The monomer–dimer gas on a two-dimensional net with coordination 3 and 5

The infinite net has sites A, B, C and D in each cell (r₁,r₂). The bonds are A–B, A–B(−1,0), A–C, A–C(0,−1), A–D(−1,−1), B–D, C–D and their translates, where a bare letter means cell 0. Dimers cover bonds, no two sharing a site, with activity z = 1/2. Bound the pressure p = lim (ln Z)/N per site.

Bounds are rounded outwards (lower ones down, upper ones up). Gaps and percentages come from the printed numbers.

By Heilmann–Lieb the matching polynomial's roots are real, with squares x ≤ 4(5 − 1) = 16. So p is the mean of g(x) = ½ ln(1 + (1/2)x), whose derivatives alternate in sign. By Godsil, ⟨xᵏ⟩ counts closed walks of length 2k on the tree of self-avoiding paths.

From A, the paths of 1, 2, … steps number 5, 10, 28, 70, 162, and the closed walks of 2, 4, … steps 5, 5² + 5×2 = 35, 5³ + 2×5×10 + 5×2² + 28 = 273, then 2265 and 19569.
From B or C, the paths of 1, 2, … steps number 3, 10, 22, 58, 146, and the closed walks of 2, 4, … steps 3, 3² + 2×4 + 2 = 19, 3³ + 2×3×10 + 2×4² + 2² + 22 = 145, then 1197 and 10329.
From D, the paths of 1, 2, … steps number 3, 8, 24, 54, 134, and the closed walks of 2, 4, … steps 3, 3² + 4 + 2×2 = 17, 3³ + 2×3×8 + 4² + 2×2² + 24 = 123, then 991 and 8447.
With one ring of 4 bonds per cell, the mean first departs from that on the tree of all non-reversing paths at k = 4: 2829/2 − 8×1/4 = 2825/2.

For k = 0, 1, …, the moments mₖ = ⟨xᵏ⟩ begin 1, 7/2, 45/2, 343/2, 2825/2, 24337/2, 215997/2, 1958243/2. The means of (16 − x)xᵏ begin 25/2, 67/2, 377/2, 2663/2, 20863/2, 173395/2.

A Gauss, Radau or Lobatto rule replaces the spectrum by a few weighted nodes with the same moments up to order K, fixing none, one or both ends of x's range as nodes. The others are the roots of a polynomial that is orthogonal under the weight which vanishes at those ends. The rule integrates a Hermite interpolant of g, whose remainder has one sign, so rules with a node at 0 give lower bounds and the others upper bounds.
K = 1: Lobatto gives (25/32) g(0) + (7/32) g(16), so p ≥ 0.240.
   Gauss gives g(7/2), so p ≤ 0.506.
K = 2: Radau gives (41/90) g(0) + (49/90) g(45/7), so p ≥ 0.391.
   Radau gives (625/666) g(67/25) + (41/666) g(16) ≈ 0.399 + 0.068, so p ≤ 0.467.
K = 3: Lobatto gives (617/1508) g(0) + 0.5739 g(377/67) + (47/2780) g(16) ≈ 0 + 0.3841 + 0.0186, so p ≥ 0.402.
   Gauss, from the roots of 41x² − 371x + 376, gives 0.6524 g(1.163) + 0.3476 g(7.886) ≈ 0.150 + 0.278, so p ≤ 0.428.
K = 4: Radau, from the roots of 94x² − 1085x + 2369, gives 0.2898 g(0) + 0.4603 g(2.924) + 0.24994 g(8.6183) ≈ 0 + 0.20736 + 0.20863, so p ≥ 0.4159.
   Radau, from the roots of 1234x² − 10329x + 9073, gives 0.6133 g(0.9972) + 0.382424 g(7.37314) + 0.004298 g(16) ≈ 0.12405 + 0.29537 + 0.00472, so p ≤ 0.4242.
K = 5: Lobatto, from the roots of 18146x² − 196935x + 386891, gives 0.2681 g(0) + 0.45032 g(2.5760) + 0.28046 g(8.2768) + 0.001167 g(16) ≈ 0 + 0.18636 + 0.22952 + 0.00128, so p ≥ 0.4171.
   Gauss, from the roots of 2746x³ − 39355x² + 138511x − 70240, gives 0.485386 g(0.60753) + 0.330359 g(4.629) + 0.184255 g(9.095) ≈ 0.06438 + 0.19794 + 0.15785, so p ≤ 0.4202.
K = 6: Radau, from the roots of 35120x³ − 590498x² + 2777615x − 3095123, gives 0.2057 g(0) + 0.3874 g(1.616) + 0.26428 g(5.8057) + 0.14262 g(9.3917) ≈ 0 + 0.1147 + 0.1799 + 0.1241, so p ≥ 0.4187.
   Radau, from the roots of 553112x³ − 7545634x² + 24706811x − 11343583, gives 0.46170 g(0.54677) + 0.32942 g(4.2317) + 0.208584 g(8.86364) + 0.0002956 g(16) ≈ 0.055792 + 0.187193 + 0.176491 + 0.000325, so p ≤ 0.4199.

Gaps are relative to the last row's midpoint, p ≈ 0.419, and some odd K are skipped.
K | p ≥ | p ≤ | gap/p
6 | 0.4187 | 0.4199 | 0.29%
7 | 0.41887 | 0.41927 | 0.095%
8 | 0.41906 | 0.41922 | 0.038%
10 | 0.419105 | 0.419129 | 0.0057%
12 | 0.4191132 | 0.4191167 | 0.00084%
14 | 0.41911434 | 0.41911489 | 0.00013%
15 | 0.41911440 | 0.41911462 | 5.3×10⁻⁵%
These rules and 15 exact moments took 0.4 s. The Mayer series begins 7/8 − 45/32 + 343/96 − 2825/256 ≈ −7.993, with growing terms. Over a range of z, K = 8 gives:
z | p ≥ | p ≤
1/8 | 0.163126 | 0.163127
1/4 | 0.270430 | 0.270439
1/2 | 0.41906 | 0.41922
1 | 0.6083 | 0.6098
2 | 0.8328 | 0.8394
5 | 1.168 | 1.196

The covered share of the sites is ρ = ⟨zx/(1 + zx)⟩. Its derivatives in x alternate too, and the rules without the top node are Padé approximants. These are the first few.
ρ ≤ 7z/(2 + 7z) ≤ 0.6364
ρ ≥ 49z/(14 + 90z) ≥ 0.4152
ρ ≤ (287z + 752z²)/(82 + 742z + 752z²) ≤ 0.5172
ρ ≥ (658z + 3365z²)/(188 + 2170z + 4738z²) ≥ 0.4761
ρ ≤ (19222z + 151915z² + 140480z³)/(5492 + 78710z + 277022z² + 140480z³) ≤ 0.4949
K = 15 gives 0.4895297 ≤ ρ ≤ 0.4895325. The Bethe approximation, which ignores rings, gives p ≈ 0.41891, and that lies 0.049% of p below the lower bound.